Bosons with three-body repulsion on the stacked triangular lattice at filling 1/2

Each site of the infinite stacked triangular lattice (triangular layers directly above one another) holds any number of bosons, n = b†b. A site has 6 in-plane bonds and 2 interlayer bonds.
H = −Σ_in-plane K_ij − 0.1 Σ_interlayer K_ij + Σ u_i, with K_ij = b_i†b_j + h.c. and u = 10n(n − 1)(n − 2).
Bound e, the lowest energy per site at mean density ⟨n⟩ = 1/2.

Bounds and percentage ranges are rounded outwards (lower ends down, upper ends up), and the tail's coefficients down. Gaps and other percentages come from the printed numbers.

Anderson's bound writes H as a sum of overlapping cluster Hamiltonians h, each at least its lowest level. A chemical potential handles the density: replacing u by v = u + 6.2n shifts e by 3.1. Each h conserves N = Σ n, so small N can be diagonalized (levels at or near the minimum are rounded down, to certified floors). For the tail of large N, h is bounded by a sum of one-site floors, since ±K_ij ≤ n_i + n_j.
An in-plane bond has h = −K₁₂ + (5/31)(v₁ + v₂). On |1, 1⟩, |2, 0⟩ (symmetrized) it is [2, −2; −2, 2]. For N = 0…2 the lowest levels are 0, −0.0001, −0.0001. For whole n the floor is (50/31)n³ − (150/31)n² + (100/31)n ≥ 0 on each end, so h ≥ 0 for all N.
An interlayer bond has 0.1 times the h of an in-plane bond.
So e ≥ −3.1 + 3 × (−0.0001) − 0.0001 ≥ −3.101.

For the star of bonds around a site, let h be 0.52u + 2.76n at the centre, plus the mean of 0.46u + 2.59n − 3K over its 6 in-plane neighbours, plus the mean of 0.02u + 0.07n − 0.1K over its 2 interlayer neighbours. For N = 0…7 the lowest levels are 0, −0.1, −0.2, −0.263, −0.2854, −0.2853, −0.27, −0.239, and none is below −0.184 from there to N = 20. For whole n the floor is 5.2n³ − 15.6n² + 10.06n ≥ 2n − 4.68 on the centre, (23/30)n³ − 2.3n² + 1.465n ≥ 2n − 4.1367 on each of 6 tips and 0.1n³ − 0.3n² + 0.185n ≥ 2n − 5.66 on each of 2 tips, so h ≥ 2N − 40.8202, which is at least 1.1798 from N = 21 on. The stars add up to H with u replaced by u + 5.42n, so e ≥ −2.71 − 0.2854 ≥ −2.996.

Trial states bound e from above. The best Gutzwiller product of one-site states that was found has probabilities P(0), P(1), … ≈ 0.578, 0.344, 0.077, 0.001, <0.001, … with |⟨b⟩| = 0.69. From its unrounded amplitudes, on-site energy 0.041 and hopping −2.941 give e ≤ −2.900. Products of clusters of 2 sites, holding 1/6 of the in-plane bonds, give −2.902. Those of 3 sites, holding 1/3 of the in-plane bonds, give −2.906. Those of 4 sites, holding 5/12 of the in-plane bonds, give −2.908.

In the table, a cluster's bonds first have equal weights within a class, each with its share of its ends. Then each u, n and bond gets its own weight. The chemical potential is optimized for every entry. Sectors up to the listed N (lower for a row's smaller clusters) are certified one by one, on symmetric states, which hold the lowest level by Perron–Frobenius. A star's rim is the bonds among its tips. An asterisk means that the tail's floor is reached, so a higher N could do better. Gaps from the reweighted bounds to −2.908 are relative to T = 2.95, the size of the hopping energy in the cluster product.
clusters | sites | N ≤ | states in the largest sector | e ≥ (equal) | e ≥ (reweighted) | gap | seconds
bonds | 2, 2 | 24 | 13 | −3.101 | −3.101 | 6.5% | 0.1
triangles + interlayer bonds | 3, 2 | 6 | 7 | −3.101 | −3.101 | 6.5% | 0.07
two triangles on one bond + interlayer bonds | 4, 2 | 9 | 70 | −3.101 | −3.101 | 6.5% | 0.2
stars | 9 | 23 | 36046 | −2.999 | −2.996 | 3.0% | 84
stars with their rims | 9 | 17 | 59171 | −3.101* | −3.101* | 6.5% | 47

Once averaged over the lattice's symmetries, a state has the same ⟨n⟩, ⟨u⟩ and ⟨K⟩ throughout each class, and reweighting exploits that. The optimum of the equally weighted stars has these uncertified averages:
part | averages | its best share of the class's u or K
α: 1 site of degree 8 | ⟨n⟩ = 0.51, ⟨u⟩ = 0.023 | 0.52
β: 6 sites of degree 1 | ⟨n⟩ = 0.50, ⟨u⟩ = 0.019 | 0.46
γ: 2 sites of degree 1 | ⟨n⟩ = 0.26, ⟨u⟩ = 0.003 | 0.02
6 in-plane bonds α–β | ⟨K⟩ = 0.98 | 1.00
2 interlayer bonds α–γ | ⟨K⟩ = 0.70 | 1.00
After reweighting, ⟨u⟩ = 0.022 on sites, ⟨K⟩ = 0.98 on in-plane bonds and ⟨K⟩ = 0.92 on interlayer bonds. Leaving the weights of n or of u unoptimized gives −2.999 or −2.996. With all weights free, also making equivalent sites agree on every P(n) up to n = 4 adds nothing visible. At the reweighted optimum (−2.996) the 9-site cluster has N = 4 and 5 with weights 0.50 and 0.50, and P(n) ≈ 0.572, 0.357, 0.071, <0.001, … on a site of degree 8, against 0.577, 0.346, 0.076, 0.001, <0.001, … in the cluster product. Thus −2.996 ≤ e ≤ −2.908, and the Gutzwiller bound is too high by 0.27% to 3.3% of T.

With the hopping scaled by s, using reweighted bonds:
s | e ≥ | Gutzwiller e ≤ | its largest |⟨b⟩|
1/4 | −0.776 | −0.715 | 0.68
1/2 | −1.551 | −1.438 | 0.68
3/4 | −2.326 | −2.166 | 0.69
5/4 | −3.876 | −3.637 | 0.69
3/2 | −4.651 | −4.378 | 0.69
2 | −6.201 | −5.868 | 0.69
As e is concave in s, the true hopping energy at s = 1 is at least (−6.201 + 2.908)/1 = −3.293 and at most (−2.908 + 0.776)/0.75 < −2.842.